Counting the levels of NaF¹⁹⁺ under −5.12 at R = 5

An electron in ℝ³ has H = −½Δ − 11/r_A − 9/r_B in atomic units, with A and B fixed 5 apart. How many states, not counting spin, lie below E = −5.12?

Intervals for energies are rounded outwards (lower ends down, upper ends up). The percentage comes from the printed numbers.

The united atom, of charge 20, has n < 25/4 there, or 1 + 4 + 9 + 16 + 25 + 36 = 91 states. Separate atoms, each shifted by the other charge over R, have 1 + 4 + 9 + 16 = 30 on A under −83/25 and 1 + 4 + 9 = 14 on B under −73/25. The classical phase space holds 44.3. None of this is a proof.

With ξ = (r_A+r_B)/5, η = (r_B−r_A)/5 and axial angular momentum ±m, 2r_Ar_B(H + 5.12) splits into
X = −∂(ξ²−1)∂ + m²/(ξ²−1) + 64(ξ²−1) − 100ξ and Y = −∂(1−η²)∂ + m²/(1−η²) + 64(1−η²) − 10η.
Its positive prefactor keeps the number of negative directions, so each pair of eigenvalues with αᵢ + βⱼ < 0 is one level under −5.12, whose united-atom name has l = j+m and n = i+l+1. On Laguerre and Legendre series X and Y are diagonal plus squares. Dropping all squares gives αᵢ ≥ 16(2i+m+1) − m²/4 − 132.8125 and βⱼ ≥ l(l+1) − 10. Keeping the squares among the first N and L coefficients raises these floors, and setting the other coefficients to zero gives ceilings. That brackets the number of levels at each m:
N | L | m=0 | m=1 | m=2 | m=3 | m≥4 | states | time
0 | 0 | 0–35 | 0–27 | 0–18 | 0–11 | 0–8 | 0–163 | 1 ms
2 | 3 | 6–33 | 5–23 | 2–15 | 1–7 | 0–3 | 22–129 | 10 ms
3 | 5 | 11–28 | 7–17 | 4–8 | 1–2 | 0 | 35–82 | 10 ms
4 | 7 | 15–22 | 9–12 | 4–5 | 1 | 0 | 43–58 | 20 ms
5 | 9 | 16–19 | 10 | 4 | 1 | 0 | 46–49 | 20 ms
6 | 12 | 16–17 | 10 | 4 | 1 | 0 | 46–47 | 30 ms
8 | 16 | 16 | 10 | 4 | 1 | 0 | 46 | 40 ms

Here are the eigenvalues, each certified to a unit in its last place, and the last β with which each α has a negative sum. All of them grow with m, so the first empty m ends the list.
m = 0: α = −90.43, −67.15, −38.63, −6.05, 30.02, …; β = 5.62, 24.27, 34.57, 49.89, 57.63, 67.63, 77.28, 90.46, …. −90.43 pairs up to 77.28 (1sσ to 7iσ); −67.15 pairs up to 57.63 (2sσ to 6gσ); −38.63 pairs up to 34.57 (3sσ to 5dσ); −6.05 pairs up to 5.62 (4sσ).
m = 1: α = −80.2, −54.0, −23.3, 11.1, …; β = 21.2, 38.4, 47.6, 60.4, 67.3, 78.0, 90.8, …. −80.2 pairs up to 78.0 (2pπ to 7iπ); −54.0 pairs up to 47.6 (3pπ to 5fπ); −23.3 pairs up to 21.2 (4pπ).
m = 2: α = −69.6, −40.8, −8.1, …; β = 36.8, 52.3, 60.2, 70.3, …. −69.6 pairs up to 60.2 (3dδ to 5gδ); −40.8 pairs up to 36.8 (4dδ).
m = 3: α = −58.6, −27.5, …; β = 52.3, 65.7, …. −58.6 pairs up to 52.3 (4fφ).
m = 4: α = −47.3, …; β = 67.7, …. No sum is negative.
That makes exactly 16 + 2×(10 + 4 + 1) = 46 states.

The last level in is 4sσ, in [−5.1456, −5.1455], and the first out is 8kσ, in [−5.1174, −5.1173]. Phase space was 3.7% too low.

At R = 10, X's last terms become 256(ξ²−1) − 200ξ, and Y's 256(1−η²) − 20η.
m = 0: α = −173.7, −118.5, −58.5, 5.5, …; β = 11.6, 50.3, 72.7, 108.7, 129.3, 162.0, 180.5, …. −173.7 pairs up to 162.0 (1sσ to 6hσ); −118.5 pairs up to 108.7 (2sσ to 5fσ); −58.5 pairs up to 50.3 (3sσ, 4pσ).
m = 1: α = −147.3, −89.6, −27.5, …; β = 43.2, 80.6, 102.2, 136.5, 156.2, …. −147.3 pairs up to 136.5 (2pπ to 5gπ); −89.6 pairs up to 80.6 (3pπ, 4dπ).
m = 2: α = −120.6, −60.6, …; β = 74.8, 110.8, 131.5, …. −120.6 pairs up to 110.8 (3dδ, 4fδ).
m = 3: α = −93.8, …; β = 106.4, …. No sum is negative.
That makes exactly 12 + 2×(6 + 2) = 28 states. From R = 5, the list loses 4fφ, 4dδ, 4pπ, 4sσ, 5gδ, 5fπ, 5dσ, 6hπ, 6gσ, 7iπ and 7iσ.